A gap from dropping squares of the density: 3 electrons in 4 orbitals of HS···H···BeH with H1 1.44 Å from S and 1.68 Å from Be

The reacting complex HS···H···BeH, with H1 1.44 Å from S and 1.68 Å from Be, in a straight line. We keep 3 electrons in 4 localized ROHF/cc-pVDZ orbitals of the doublet, and freeze the other 20. Filled in the mean field: 1 = σ(H1–S). Half filled: 2 = sp(S) − sp(Be). Empty: 3 = p(Be), 4 = σ*(S–H1–Be).
H = Σ h_pq E_pq + ½ Σ (pq|rs) (E_pq E_rs − δ_qr E_ps), where E_pq = a†_p↑ a_q↑ + a†_p↓ a_q↓. It is defined by these rounded integrals, in millihartree, with h_pq = h_qp and (pq|rs) = (qp|rs) = (rs|pq). Any others are small, and are set to zero.
h11 = −1562, h22 = −946, h33 = −649, h44 = −729, h12 = −2, h14 = 160, h24 = −87
(11|11) = 568, (11|22) = 361, (11|33) = 234, (11|44) = 514, (22|22) = 362, (22|33) = 301, (22|44) = 359, (33|33) = 365, (33|44) = 257, (44|44) = 519
(12|12) = 68, (13|13) = 5, (14|14) = 119, (23|23) = 36, (24|24) = 58, (34|34) = 13
(11|12) = 35, (11|14) = −106, (11|24) = 61, (22|12) = −33, (22|14) = −31, (22|24) = −18, (33|12) = −54, (33|14) = −17, (33|24) = −61, (44|12) = −2, (44|14) = −129, (44|24) = 42
(12|14) = 36, (12|24) = 46, (13|23) = −12, (13|34) = 7, (14|24) = −1, (23|34) = −20

The aim is a proved window on the lowest doublet level of one symmetry, with a gap that comes from an operator below H whose levels can be written down. The exact low levels and their states were computed first, by diagonalization. No proof relies on them, but they were used to pose the problem, and help to choose the symmetry, where to start, which bounds to try or keep and when to stop. A ket such as |ud0u⟩ is the normalized, spin-adapted configuration with those occupations n1, n2, …, where u and d are single electrons that raise and lower the running spin by ½ (Condon–Shortley phases, creators in orbital order). Numbers are shown rounded, so 0.00 need not be exactly zero, and bounds are rounded outwards. Any number whose inputs aren't all shown comes from unrounded values, and a list of the lowest or largest may stop within a tie.

Setting up
Every term of H conserves the parity of n3. E₁ ≤ E₂ ≤ … are the levels of H on the 11 doublet configurations of 3 electrons with n3 even.
Measure energies from ⟨2u00|H|2u00⟩ = 2h11 + h22 + (11|11) + 2(11|22) − (12|12) = −2·1562 − 946 + 568 + 2·361 − 68 = −2848. The mean field of |2u00⟩, F_pq = h_pq + Σ_r n_r [(pq|rr) − ½(pr|rq)], has F11 = −667, F22 = −111, F33 = 97, F44 = 510, F12 = 16.5 and F24 = −10.
The lowest diagonal energies:
  |2u00⟩ at 0
  ⟨u200|H|u200⟩ = F22 − F11 + ½(22|22) − (11|22) + ½(12|12) = −111 + 667 + ½·362 − 361 + ½·68 = 410
  ⟨200u|H|200u⟩ = F44 − F22 + ½(22|22) − (22|44) + ½(24|24) = 510 + 111 + ½·362 − 359 + ½·58 = 472
  |u020⟩ at 816

A trial state for E₁
Let ψ be the normalized lowest state in a trial space of selected configurations, with the mean μ (an upper bound), the residual r = (H − μ)ψ and the variance σ² = |r|². Select |2u00⟩. Then μ = 0.0 and σ² = 18800. Adding a configuration f, with residual r and Δ = H_ff − μ, should lower μ by the second-order gain √(Δ²/4 + r²) − Δ/2 ≈ r²/Δ. Each addition cancels its share of σ², but brings new residuals.
Candidates to add:
  |uu0d⟩: r = −28.2, Δ = 865.5, gain 0.92, share 4%
  |ud0u⟩ (σ → σ*): r = 49, Δ = 824.5, gain 2.9, share 13%
  |020u⟩: r = −36, Δ = 1249, gain 1.0, share 7%
  |0u02⟩ (σ² → σ*²): r = 119, Δ = 1623, gain 8.7, share 75%
Add |ud0u⟩ and |0u02⟩, the best two of these for μ. Then μ = −11.79 and σ² = 2830. If the first level is E and the second is at least β > μ, then ⟨(H − E)(H − β)⟩ ≥ 0 gives Temple's bound E ≥ μ − σ²/(β − μ), whose last term is the loss.

Dropping every square
For any occupations ν, put ρ_pp = n_p − ν_p and, for p < q, ρ_pq = E_pq + E_qp. With a and b running over these pairs, H = c + Σ u_a ρ_a + W, where W = ½ Σ (a|b) ρ_a ρ_b and u_pq = h_pq + Σ_r [ν_r (pq|rr) − ½(pr|rq)]. Any part of W with a positive definite matrix is a sum of squares and can be dropped, as in Onsager's argument.
Take ν from |2u00⟩, so that u_pq = F_pq + ½ Σ_r (ν_r − 1)(pr|rq):
  u11 = −667 + ½(568 − 5 − 119) = −445
  u22 = −111 + ½(68 − 36 − 58) = −124
  u33 = 97 + ½(5 − 365 − 13) = −89.5
  u44 = 510 + ½(119 − 13 − 519) = 303.5
  u12 = 16.5 + ½(35 + 12 + 1) = 40.5
  u14 = 8, u24 = −3
There W has the mean ½ Σ (pq|pq)⟨ρ_pq²⟩ = ½·68 + 5 + 119 + ½·36 + ½·58 = 205, so c = −205. The matrix (a|b) is positive definite, by an exact check, so W ≥ 0. That leaves the one-electron operator 809 + Σ u_pq E_pq. Rotating the orbitals within each symmetry to diagonalize u turns its diagonal into −450.1, −119.0, −89.5 and 303.6. The lowest fillings in this sector:
  2100, one doublet: 809 − 2·450.1 − 119.0 = −210.2
  1200, one doublet: −210.2 + 450.1 − 119.0 = 120.9
  1020, one doublet: −210.2 + 450.1 + 119.0 − 2·89.5 = 179.9
So E₁ ≥ −211 and E₂ ≥ 120. With β = 120, E₁ ≥ −11.79 − 2830/132 = −33.3.

Keeping the Coulomb terms
For a diagonal bound, keep back C = ½κ Σ (pp|qq) ρ_pp ρ_qq − ½η Σ ρ_pp² from W, and borrow ½ε ρ_pq² for each p < q, with ε large enough that the rest is positive definite given Σ ρ_pp = 0. Since ρ_pq is at most m = 2 − |n_p + n_q − 2| in size, H is at least the diagonal B = c + Σ u_pp ρ_pp + C − Σ |u_pq| m − ½ε Σ m². Scan 21 pairs of κ and η. With β for level 2 of B, these rows have the best pair and some others:
  κ = 0 and η = 0: ε = 0, β = 61.5
  κ = 0.5 and η = 0: ε = 83.5, β = −346
  κ = 0.8 and η = 0: ε = 347.5, β = −2142
  κ = 1 and η = 5: ε = 4258.5, β = −31474
  κ = 1 and η = 10: ε = 2084, β = −15170
  κ = 1 and η = 20: ε = 996.5, β = −7024
  κ = 1 and η = 40: ε = 453, β = −2967.5
With κ = 0 and η = 0, an exact check allows ε = 0, and B is lowest in this sector for these occupations:
  2100, one doublet: −205 + 0 + 0 − 59.5 + 0 = −264.5
  1200, one doublet: −205 + 321 + 0 − 54.5 + 0 = 61.5
  2001, one doublet: −205 + 427.5 + 0 − 92 + 0 = 130.5
So E₁ ≥ −265 and E₂ ≥ 61. With β = 61, E₁ ≥ −11.79 − 2830/72.8 = −50.7.
Keeping squares within bonds was also tried, and gives β = −188 (computed), so it isn't used. Treating the lowest few configurations exactly was also tried, and gives β = 328 in the best try (computed), but the simpler bounds above are kept.

Improving the trial state for E₁
Candidates to add:
  |uu0d⟩: r = −0.995·28.2 − 0.074·56 − 0.061·53 = −35.4, Δ = 877, gain 1.4, share 44%
  |u020⟩: r = 0.995·12 − 0.061·14 = 11, Δ = 828, gain 0.15, share 4%
  |020u⟩: r = −0.995·36 − 0.074·63 + 0.061·52 = −37.3, Δ = 1261, gain 1.1, share 49%
Add |uu0d⟩ and |020u⟩, the best two of these for the window. Then μ = −14.34 and σ² = 158. So E₁ ≥ −14.335 − 158/134 = −15.52. From here, aim for a window of at most 1 on E₁.
Candidates to add:
  |u200⟩: r = −5.76, Δ = 424, gain 0.078, share 21%
  |u020⟩: r = 10.07, Δ = 830, gain 0.12, share 64%
  |0u20⟩ (σ² → p(Be)²): r = 4.5, Δ = 1549, gain 0.013, share 13%
Add |u020⟩, the best one of these for the window. Then μ = −14.46 and σ² = 74.0. So E₁ ≥ −14.457 − 74.0/134 = −15.01. Instead, |u200⟩ gives μ = −14.42, σ² = 138, E₁ ≥ −15.45; |0u20⟩ gives μ = −14.35, σ² = 145, E₁ ≥ −15.43.

Result
So E₁ lies in [−15.01, −14.45], a window of 0.56. Diagonalization gives E₁ = −14.576 and E₂ = 341 (computed).
Temple's loss with each β, for the states with σ² = 2830 and 74.0:
  no squares kept, β = 120: 21 and 0.55
  Coulomb terms, β = 61: 39 and 0.98
  the exact E₂, β = 341: 8.0 and 0.21

A second case: 3 electrons in 4 orbitals of HS···H···BeH with H1 2.62 Å from S and 1.29 Å from Be

The reacting complex HS···H···BeH, with H1 2.62 Å from S and 1.29 Å from Be, in a straight line. It lies in the xy plane. We keep 3 electrons in 4 localized ROHF/cc-pVDZ orbitals of the doublet, and freeze the other 20. Filled in the mean field: 1 = σ(H1–Be). Half filled: 2 = p(S). Empty: 3 = pz(Be), 4 = σ*(H1–Be).
Now H has these integrals:
h11 = −1257, h22 = −833, h33 = −644, h44 = −492, h12 = 12, h14 = −138, h24 = −5
(11|11) = 568, (11|22) = 204, (11|33) = 325, (11|44) = 527, (22|22) = 473, (22|33) = 138, (22|44) = 190, (33|33) = 365, (33|44) = 327, (44|44) = 527
(12|12) = 10, (13|13) = 28, (14|14) = 122, (23|23) = 1, (24|24) = 3, (34|34) = 29
(11|12) = −42, (11|14) = 108, (22|12) = 31, (22|14) = 29, (22|24) = −16, (33|12) = −25, (33|14) = −29, (33|24) = 13, (44|12) = −38, (44|14) = 114
(12|14) = −4, (12|24) = −2, (13|23) = −5, (13|34) = −26, (14|24) = −13, (23|34) = 5

The aim is a proved window on the lowest doublet level of one symmetry, with a gap that comes from an operator below H whose levels can be written down. Again the exact levels and states were used to pose the problem, and help to choose the symmetry, where to start, which bounds to try or keep and when to stop.

Setting up
Every term of H conserves the parity of n3. E₁ ≤ E₂ ≤ … are the levels of H on the 11 doublet configurations of 3 electrons with n3 even.
Measure energies from ⟨2u00|H|2u00⟩ = 2h11 + h22 + (11|11) + 2(11|22) − (12|12) = −2·1257 − 833 + 568 + 2·204 − 10 = −2381. The mean field of |2u00⟩ has F11 = −490, F22 = −198.5, F33 = 115.5, F44 = 628.5, F12 = −14.5 and F24 = −9.
The lowest diagonal energies:
  |2u00⟩ at 0
  ⟨u200|H|u200⟩ = F22 − F11 + ½(22|22) − (11|22) + ½(12|12) = −198.5 + 490 + ½·473 − 204 + ½·10 = 329 (σ → p(S))
  ⟨ud0u|H|ud0u⟩ = F44 − F11 − (11|44) + 1.5(12|12) + ½(14|14) = 628.5 + 490 − 527 + 1.5·10 + ½·122 = 667.5 (σ → σ*)
  |uu0d⟩ at 772.5, |u020⟩ at 823

A trial state for E₁
Select |2u00⟩. Then μ = 0.0 and σ² = 15900.
Candidates to add:
  |0u20⟩: r = 28, Δ = 900, gain 0.87, share 5%
  |0u02⟩ (σ² → σ*²): r = 122, Δ = 1468, gain 10, share 94%
Add |0u02⟩, the best one of these for μ. Then μ = −10.07 and σ² = 989. Instead, |0u20⟩ gives μ = −0.9, σ² = 14900.

Dropping every square
Take ν from |2u00⟩, so that u_pq = F_pq + ½ Σ_r (ν_r − 1)(pr|rq):
  u11 = −490 + ½(568 − 28 − 122) = −281
  u22 = −198.5 + ½(10 − 1 − 3) = −195.5
  u33 = 115.5 + ½(28 − 365 − 29) = −67.5
  u44 = 628.5 + ½(122 − 29 − 527) = 411.5
  u12 = −26.5, u14 = 10, u24 = −13.5
There W has the mean ½ Σ (pq|pq)⟨ρ_pq²⟩ = ½·10 + 28 + 122 + ½ + ½·3 = 157, so c = −157. The matrix (a|b) is positive definite, by an exact check, so W ≥ 0. That leaves the one-electron operator 600.5 + Σ u_pq E_pq. Rotating the orbitals within each symmetry to diagonalize u turns its diagonal into −288.6, −188.4, −67.5 and 412.0. The lowest fillings in this sector:
  2100, one doublet: 600.5 − 2·288.6 − 188.4 = −165.1
  1200, one doublet: −165.06 + 288.6 − 188.36 = −64.8
  1020, one doublet: −165.1 + 288.6 + 188.4 − 2·67.5 = 176.9
So E₁ ≥ −166 and E₂ ≥ −65. With β = −65, which isn't above μ, there's no bound yet.

Keeping squares within bonds
To keep more, split the orbitals into pieces, and keep back from W some squares within single pieces. Borrow ½ε ρ_pq² for each pair across pieces, with ε the least whole number that makes the rest positive definite given Σ ρ_pp = 0. For such a pair u ρ_pq − ½ε ρ_pq² ≥ −(|u| + ε) m, where m can be n_p + n_q, 2 or 4 − n_p − n_q, and we take these for ν_p + ν_q below, at and above 2. What remains is a sum of independent pieces, whose levels add.
The pieces are (1,4), orbital 2 and orbital 3. With nothing kept, ε = 0 and level 2 is β = −125, with one electron in (1,4) and two electrons in orbital 2. Each round scans a grid of multiples for each square, and a grid of changes to all of them at once. Each row is the best of one scan.
Changing these multiples of squares, with any others as they were (a negative one is borrowed):
  10ρ14²: ε = 1, β = −122
  10(ρ11 + ρ44)²: ε = 1, β = −122
  100ρ22²: ε = 5, β = −60
  −25ρ33²: ε = 0, β = −125
  5ρ14², 10(ρ11 + ρ44)², 10ρ22² and 10ρ33²: ε = 3, β = −121
Keep 100ρ22². Level 2 then has one electron in (1,4) and two electrons in orbital 2.
Changing these multiples of squares:
  5ρ14²: ε = 5, β = −55
  10(ρ11 + ρ44)²: ε = 6, β = −57
  75ρ22²: ε = 3, β = −71
  −10ρ33²: ε = 5, β = −60
Keep 5ρ14². Level 2 then has one electron in (1,4) and two electrons in orbital 2. Another round finds nothing worth keeping.
Keeping 5ρ14² + 100ρ22², an exact check allows ε = 5. The pairs across pieces take c to −222 and the u_pp to −249.5, −187.5, −77.5 and 388. Each piece's levels, for 0, 1, 2, … electrons:
  (1,4): 499; 254, 892; singlets 10, 657, 1285 and triplet 637.5; 393, 1031; 776
  orbital 2: 287.5; 0; −87.5
  orbital 3: 0; −77.5; −155
The lowest sums that can be a doublet:
  nothing excited: −222 + 9.6 + 0 + 0 = −212.4
  one electron in (1,4) and two electrons in orbital 2: −222 + 254.3 − 87.5 + 0 = −55.2
  one electron in (1,4) and one electron in orbital 3: −222 + 254.3 + 0 − 77.5 = −45.2
So E₁ ≥ −213 and E₂ ≥ −56. With β = −56, which isn't above μ, there's no bound yet.

Keeping the Coulomb terms
Scan 21 pairs of κ and η. With β for level 2 of B, these rows have the best pair and some others:
  κ = 0 and η = 0: ε = 0, β = −135
  κ = 0.5 and η = 10: ε = 29.5, β = −149
  κ = 0.5 and η = 20: ε = 17, β = −90
  κ = 0.5 and η = 40: ε = 8.5, β = −63.5
  κ = 0.5 and η = 80: ε = 4.5, β = −81.5
  κ = 0.5 and η = 160: ε = 1, β = −142
  κ = 0.8 and η = 40: ε = 69, β = −301
  κ = 1 and η = 40: ε = 259, β = −1526.5
With κ = 0.5 and η = 40, an exact check allows ε = 8.5, and B is lowest in this sector for these occupations:
  2100, one doublet: −157 + 0 + 0 − 60 − 46.75 = −263.75
  1200, one doublet: −157 + 85.5 + 118.25 − 63.5 − 46.75 = −63.5
  1020, one doublet: −157 + 341.5 + 144.25 − 36.5 − 46.75 = 245.5
So E₁ ≥ −264 and E₂ ≥ −64. With β = −64, which isn't above μ, there's no bound yet.

Giving the squares back to the lowest configurations
On |2u00⟩ and |u200⟩, B is −264 and −63.5, whereas H_ff is 0 and 329. On the rest, B ≥ 245. Of five such sets of lowest configurations that were tried, this one best combines a wide gap with a small matrix.
Let i and j run over a model space, and on the span of the other configurations let H be at least a diagonal matrix with entries b_f > e. Completing the square in their amplitudes folds them into the effective Hamiltonian M_ij = H_ij − Σ_f H_if H_fj/(b_f − e) (Löwdin's partitioning). As H − e has no more negative eigenvalues than M − e, and M falls as e rises, level k is at least the lesser of e and M's k-th eigenvalue.
Fold into |2u00⟩ and |u200⟩, with b_f = B_f and e = 240. This e is a round value near the best one, which was found numerically. The largest terms:
  |uu0d⟩: couplings 1.2, −26; H_ff = 772.5, b_f − e = 102
  |u020⟩: couplings 5, 1; H_ff = 823, b_f − e = 5.5
  |020u⟩: couplings 4, −78; H_ff = 1073, b_f − e = 320
  |0u20⟩: couplings 28, 5; H_ff = 900, b_f − e = 66
  |0u02⟩: couplings 122, 13; H_ff = 1468, b_f − e = 762
Then:
  M11 = 0 − 122²/762 − 28²/66 − 5²/5.5 − … = −36
  M22 = 329 − 78²/320 − 26²/102 − 9.2²/102 − … = 302
  M12 = −1 − 28·5/66 − 122·13/762 + 4·78/320 + … = −5
M's lower triangle:
  |2u00⟩: −36
  |u200⟩: −5, 302
Its eigenvalues are −36 and 302. So E₂ ≥ 240. With β = 240, E₁ ≥ −10.0699 − 989/250 = −14.03.

Improving the trial state for E₁
Candidates to add:
  |u020⟩: r = 0.997·5 = 5.0, Δ = 833, gain 0.030, share 3%
  |u002⟩ (σ p(S) → σ*²): r = 0.9966·13 + 0.0823·51 = 17.15, Δ = 1609, gain 0.18, share 30%
  |0u20⟩ (σ² → pz(Be)²): r = 0.9966·28 − 0.0823·29 = 25.52, Δ = 910, gain 0.715, share 66%
Add |u002⟩ and |0u20⟩, the best two of these for the window. Then μ = −10.968 and σ² = 49.7. So E₁ ≥ −10.9676 − 49.7/251 = −11.166.

Result
So E₁ lies in [−11.166, −10.967], a window of 0.199. Diagonalization gives E₁ = −11.0359 and E₂ = 318 (computed).
Temple's loss with each β, for the states with σ² = 989 and 49.7:
  no squares kept, β = −65: no bound
  squares within bonds, β = −56: no bound
  Coulomb terms, β = −64: no bound
  folding, β = 240: 4.0 and 0.20
  the exact E₂, β = 318: 3.0 and 0.15